Testing eleven moments of four fermion modes

The c are fermion operators, and n = c†c. Does any state have these means?
  (a) ⟨n₂⟩ = 0.6, ⟨n₃⟩ = 0.35, ⟨n₄⟩ = 0.95, ⟨n₁n₃⟩ = 0.25, ⟨n₂n₃⟩ = 0.05, ⟨n₃n₄⟩ = 0.05, ⟨c†₁c₃⟩ = −0.25, ⟨c†₂c₃⟩ = −0.25, ⟨c†₂c₄⟩ = 0.25, ⟨c†₃c₄⟩ = −0.5, ⟨n₃c†₂c₄⟩ = 0.45
  (b) ⟨n₂⟩ = 0.55, ⟨n₃⟩ = 0.2, ⟨n₄⟩ = 0.45, ⟨n₁n₃⟩ = 0.15, ⟨n₂n₃⟩ = 0.05, ⟨n₃n₄⟩ = 0.1, ⟨c†₁c₃⟩ = 0.05, ⟨c†₂c₃⟩ = 0.05, ⟨c†₂c₄⟩ = 0, ⟨c†₃c₄⟩ = −0.25, ⟨n₃c†₂c₄⟩ = −0.4
  (c) ⟨n₂⟩ = 0.4, ⟨n₃⟩ = 0.5, ⟨n₄⟩ = 0.8, ⟨n₁n₃⟩ = 0.1, ⟨n₂n₃⟩ = 0, ⟨n₃n₄⟩ = 0.2, ⟨c†₁c₃⟩ = −0.1, ⟨c†₂c₃⟩ = 0.1, ⟨c†₂c₄⟩ = −0.4, ⟨c†₃c₄⟩ = 0.4, ⟨n₃c†₂c₄⟩ = 0
  (d) ⟨n₂⟩ = 0.6, ⟨n₃⟩ = 0.5, ⟨n₄⟩ = 0.8, ⟨n₁n₃⟩ = 0.1, ⟨n₂n₃⟩ = 0, ⟨n₃n₄⟩ = 0.4, ⟨c†₁c₃⟩ = 0.2, ⟨c†₂c₃⟩ = 0.5, ⟨c†₂c₄⟩ = 0, ⟨c†₃c₄⟩ = −0.2, ⟨n₃c†₂c₄⟩ = −0.3

(a) For A = x₁ + x₂·c†₁c₃ + x₃·c†₃c₂ + x₄·c†₃c₄ with real x, every state has ⟨A†A⟩ = xᵀMx ≥ 0 (the G condition). Here Mᵢⱼ is the real part of ⟨Oᵢ†Oⱼ⟩, for the operators O in A. The given means are real, so the adjoint of each operator has the same mean:
  M₁₁ = 1; M₁₂ = ⟨c†₁c₃⟩; M₁₃ = ⟨c†₂c₃⟩; M₁₄ = ⟨c†₃c₄⟩
  M₂₂ = ⟨n₃⟩ − ⟨n₁n₃⟩; M₂₃ = 0; M₂₄ = 0
  M₃₃ = ⟨n₂⟩ − ⟨n₂n₃⟩; M₃₄ = ⟨c†₂c₄⟩ − ⟨n₃c†₂c₄⟩
  M₄₄ = ⟨n₄⟩ − ⟨n₃n₄⟩
With the given numbers, M = [[1, −0.25, −0.25, −0.5], [−0.25, 0.1, 0, 0], [−0.25, 0, 0.55, −0.2], [−0.5, 0, −0.2, 0.9]]. No principal 2 × 2 minor is negative. Completing squares,
  20xᵀMx = (1/2)(−5x₁ + 2x₂)² + (5/6)(3x₁ − 2x₃ − 4x₄)² + (2/21)(−16x₃ + 7x₄)² − (117/7)x₃².

The squared forms are independent, so a negative coefficient makes xᵀMx negative for some x, and no state has these means. For example, A = 1 + 2c†₁c₃ + c†₃c₂ + c†₃c₄ demands 1 + ⟨n₂⟩ + 4⟨n₃⟩ + ⟨n₄⟩ + 4⟨c†₁c₃⟩ + 2⟨c†₂c₃⟩ + 2⟨c†₂c₄⟩ + 2⟨c†₃c₄⟩ − 4⟨n₁n₃⟩ − ⟨n₂n₃⟩ − ⟨n₃n₄⟩ − 2⟨n₃c†₂c₄⟩ ≥ 0, but 1 + 0.6 + 4·0.35 + 0.95 + 4·(−0.25) + 2·(−0.25) + 2·0.25 + 2·(−0.5) − 4·0.25 − 0.05 − 0.05 − 2·0.45 = −0.05.

(b) With the given numbers, M = [[1, 0.05, 0.05, −0.25], [0.05, 0.05, 0, 0], [0.05, 0, 0.5, 0.4], [−0.25, 0, 0.4, 0.35]]. Completing squares,
  20xᵀMx = (x₁ + x₂)² + (1/7)(−5x₁ + 8x₃ + 7x₄)² + (1/42)(47x₁ + 6x₃)² − (223/6)x₁².

No state has these means: A = 1 − c†₁c₃ − 2c†₃c₂ + 3c†₃c₄ demands 1 + 4⟨n₂⟩ + ⟨n₃⟩ + 9⟨n₄⟩ − 2⟨c†₁c₃⟩ − 4⟨c†₂c₃⟩ − 12⟨c†₂c₄⟩ + 6⟨c†₃c₄⟩ − ⟨n₁n₃⟩ − 4⟨n₂n₃⟩ − 9⟨n₃n₄⟩ + 12⟨n₃c†₂c₄⟩ ≥ 0, but 1 + 4·0.55 + 0.2 + 9·0.45 − 2·0.05 − 4·0.05 + 6·(−0.25) − 0.15 − 4·0.05 − 9·0.1 + 12·(−0.4) = −0.4.

(c) With the given numbers, M = [[1, −0.1, 0.1, 0.4], [−0.1, 0.4, 0, 0], [0.1, 0, 0.4, −0.4], [0.4, 0, −0.4, 0.6]]. Completing squares,
  10xᵀMx = (1/4)(−x₁ + 4x₂)² + (2/3)(2x₁ − 2x₃ + 3x₄)² + (1/12)(11x₁ + 4x₃)² − 3x₁².

No state has these means: A = 1 − 2c†₃c₂ − 2c†₃c₄ demands 1 + 4⟨n₂⟩ + 4⟨n₄⟩ − 4⟨c†₂c₃⟩ + 8⟨c†₂c₄⟩ − 4⟨c†₃c₄⟩ − 4⟨n₂n₃⟩ − 4⟨n₃n₄⟩ − 8⟨n₃c†₂c₄⟩ ≥ 0, but 1 + 4·0.4 + 4·0.8 − 4·0.1 + 8·(−0.4) − 4·0.4 − 4·0.2 = −0.2.

(d) With the given numbers, M = [[1, 0.2, 0.5, −0.2], [0.2, 0.4, 0, 0], [0.5, 0, 0.6, 0.3], [−0.2, 0, 0.3, 0.4]]. Completing squares,
  10xᵀMx = (x₁ + 2x₂)² + (1/4)(−2x₁ + 3x₃ + 4x₄)² + (1/60)(26x₁ + 15x₃)² − (49/15)x₁².

No state has these means: A = 1 − c†₁c₃ − 2c†₃c₂ + 2c†₃c₄ demands 1 + 4⟨n₂⟩ + ⟨n₃⟩ + 4⟨n₄⟩ − 2⟨c†₁c₃⟩ − 4⟨c†₂c₃⟩ − 8⟨c†₂c₄⟩ + 4⟨c†₃c₄⟩ − ⟨n₁n₃⟩ − 4⟨n₂n₃⟩ − 4⟨n₃n₄⟩ + 8⟨n₃c†₂c₄⟩ ≥ 0, but 1 + 4·0.6 + 0.5 + 4·0.8 − 2·0.2 − 4·0.5 + 4·(−0.2) − 0.1 − 4·0.4 + 8·(−0.3) = −0.2.